Does a stack of five dielectric layers reflect at every angle up to 90°?

An infinite stack of period 1 has thicknesses d = 0.15, 0.1, 0.25, 0.2 and 0.3 and permittivities ε = 16, 8, 4, 16 and 8. Let ν be the period over the vacuum wavelength, and λ = (2πν)². Light that has angle θ in vacuum obeys −(p u′)′ = λ w u, with p = 1 and w = ε − sin²θ for TE waves, or p = 1/ε and w = 1 − sin²θ/ε for TM waves. The first gap runs from ν₁ to ν₂. Is any frequency in it for both polarizations and all θ ≤ 90°?

Bounds are rounded outwards (lower ones down, upper ones up). Percentages come from the printed numbers.

As θ grows w falls, so by min–max every edge rises, and only ν₂ at 0° and ν₁ at 90° matter. At 0° the two polarizations have the same bands, so start there with TE. The edges are the two lowest antiperiodic eigenvalues λⱼ = 1/xⱼ, and by Hadamard's theorem the period's transfer matrix has (2 + tr T)/4 = Π(1 − λxⱼ). A layer with r = d/p, m = wd and φ² = λrm multiplies (u, pu′) by [[cos φ, r sin φ/φ], [−λm sin φ/φ, cos φ]]. The running product T is a power series with exact rational coefficients, shown here cut short and rounded:

through layer | r | m | T₁₁ | T₁₂ | T₂₁ | T₂₂
1 | 0.15 | 2.4 | 1 − 0.18λ + 0.0054λ² | 0.15 − 0.009λ | −2.4λ + 0.144λ² | 1 − 0.18λ + 0.0054λ²
2 | 0.1 | 0.8 | 1 − 0.46λ + 0.030467λ² | 0.25 − 0.034333λ | −3.2λ + 0.39467λ² | 1 − 0.34λ + 0.021667λ²
3 | 0.25 | 1 | 1 − 1.385λ + 0.22257λ² | 0.5 − 0.161λ | −4.2λ + 1.2963λ² | 1 − 0.715λ + 0.11152λ²
4 | 0.2 | 3.2 | 1 − 2.545λ + 1.0317λ² | 0.7 − 0.48533λ | −7.4λ + 7.4137λ² | 1 − 2.635λ + 1.0433λ²
5 | 0.3 | 2.4 | 1 − 5.125λ + 4.4600λ² | 1 − 1.5638λ | −9.8λ + 16.474λ² | 1 − 4.675λ + 3.3799λ²

The full, unrounded product has
(2 + tr T)/4 ≈ 1 − 2.45 λ + 1.959965 λ² − 0.6068469 λ³ + 0.09980149 λ⁴ − 0.01018997 λ⁵ + …

The xⱼ are the Green's operator's eigenvalues, all positive, and Newton's identities give its traces sₙ = Σ xⱼⁿ:
s₁ = Σr Σm/4 = 1×9.8/4 = 2.45
s₂ ≈ 2.45 s₁ − 1.959965 × 2 ≈ 2.082570
s₃ ≈ 2.45 s₂ − 1.959965 s₁ + 0.6068469 × 3 ≈ 2.120923
s₄ ≈ 2.45 s₃ − 1.959965 s₂ + 0.6068469 s₁ − 0.09980149 × 4 ≈ 2.202066
s₅ ≈ 2.45 s₄ − 1.959965 s₃ + 0.6068469 s₂ − 0.09980149 s₁ + 0.01018997 × 5 ≈ 2.308364

Since x₁ ≤ s₁, ν₁ ≥ 0.101 (Lyapunov, Krein). The ratio sₙ/sₙ₋₁ bounds x₁ from below, being a weighted mean of the xⱼ. Likewise the roots of (s₃ − xs₂)(s₅ − xs₄) = (s₄ − xs₃)² are Ritz values, and bound x₁ and x₂ from below. From these s₂ to s₅, x² − 1.56223x + 0.533620 ≈ 0, so x₁ ≥ 1.0577 and x₂ ≥ 0.504. Each leaves less of s₅ for the other: x₁⁵ + x₂⁵ ≤ s₅, with x₂ ≤ x₁, gives x₁ ≤ 1.1788 and x₂ ≤ 0.997. The exact traces confirm all four. Without rounding, in terms of ν = 1/(2π√x), and ending at other traces, against a true gap of about 0.016093 (uncertified, from the roots of 2 + tr T):

last trace | ν₁ | ν₂ | share of the gap proved
1 | ≥ 0.101 | ≥ 0.143 | none
2 | [0.132, 0.173] | ≥ 0.157 | none
3 | [0.140, 0.158] | ≥ 0.157 | none
4 | [0.144, 0.157] | [0.158, 0.509] | 6.21%
5 | [0.1465, 0.1548] | [0.159, 0.225] | 26.1%
6 | [0.1497, 0.1523] | [0.1632, 0.1729] | 67.7%
7 | [0.15086, 0.15114] | [0.1664, 0.1677] | 94.8%
8 | [0.150977, 0.151004] | [0.16700, 0.16715] | 99.4%
9 | [0.1509882, 0.1509908] | [0.167072, 0.167090] | 99.9%

For TM at 90°:

through layer | r | m | T₁₁ | T₁₂ | T₂₁ | T₂₂
1 | 2.4 | 0.140625 | 1 − 0.16875λ + 0.0047461λ² | 2.4 − 0.135λ | −0.140625λ + 0.0079102λ² | 1 − 0.16875λ + 0.0047461λ²
2 | 0.8 | 0.0875 | 1 − 0.31625λ + 0.018497λ² | 3.2 − 0.36333λ | −0.228125λ + 0.028618λ² | 1 − 0.41375λ + 0.025119λ²
3 | 1 | 0.1875 | 1 − 0.638125λ + 0.085358λ² | 4.2 − 1.1083λ | −0.415625λ + 0.11516λ² | 1 − 1.1075λ + 0.15225λ²
4 | 3.2 | 0.1875 | 1 − 2.2681λ + 0.79331λ² | 7.4 − 6.2323λ | −0.603125λ + 0.37825λ² | 1 − 2.195λ + 0.78606λ²
5 | 2.4 | 0.2625 | 1 − 4.0306λ + 2.5841λ² | 9.8 − 14.083λ | −0.865625λ + 1.1912λ² | 1 − 4.4525λ + 3.3340λ²

The full, unrounded product has
(2 + tr T)/4 ≈ 1 − 2.12078125 λ + 1.479516 λ² − 0.4030442 λ³ + 0.05844459 λ⁴ − 0.005264117 λ⁵ + …

s₁ = Σr Σm/4 = 9.8×0.865625/4 = 2.12078125
s₂ ≈ 2.12078125 s₁ − 1.479516 × 2 ≈ 1.538681
s₃ ≈ 2.12078125 s₂ − 1.479516 s₁ + 0.4030442 × 3 ≈ 1.334609
s₄ ≈ 2.12078125 s₃ − 1.479516 s₂ + 0.4030442 s₁ − 0.05844459 × 4 ≈ 1.174901
s₅ ≈ 2.12078125 s₄ − 1.479516 s₃ + 0.4030442 s₂ − 0.05844459 s₁ + 0.005264117 × 5 ≈ 1.039661

From these s₂ to s₅, x² − 1.18998x + 0.268575 ≈ 0, so x₁ ≥ 0.88728 and x₂ ≥ 0.302. Then x₁ ≤ 1.00733 and x₂ ≤ 0.867. The exact traces confirm all four. Without rounding, in terms of ν = 1/(2π√x), and ending at other traces, against a true gap of about 0.01151:

last trace | ν₁ | ν₂ | share of the gap proved
1 | ≥ 0.109 | ≥ 0.154 | none
2 | [0.142, 0.187] | ≥ 0.169 | none
3 | [0.151, 0.171] | ≥ 0.170 | none
4 | [0.155, 0.170] | [0.170, 0.624] | none
5 | [0.158, 0.169] | [0.170, 0.290] | 8.69%
6 | [0.1619, 0.1676] | [0.172, 0.191] | 38.2%
7 | [0.16476, 0.16568] | [0.1755, 0.1781] | 85.3%
8 | [0.165162, 0.165257] | [0.17656, 0.17686] | 98.2%
9 | [0.1652022, 0.1652117] | [0.176697, 0.176732] | 99.8%

So ν₁ at 90° lies in [0.1652022, 0.1652117] for TM, and nine traces likewise put it in [0.15832, 0.15833] for TE, against [0.167072, 0.167090] for ν₂ at 0°. Hence 0.1652117 < ν < 0.167072 is in the gap throughout, which is 12% of the gap proved at 0°.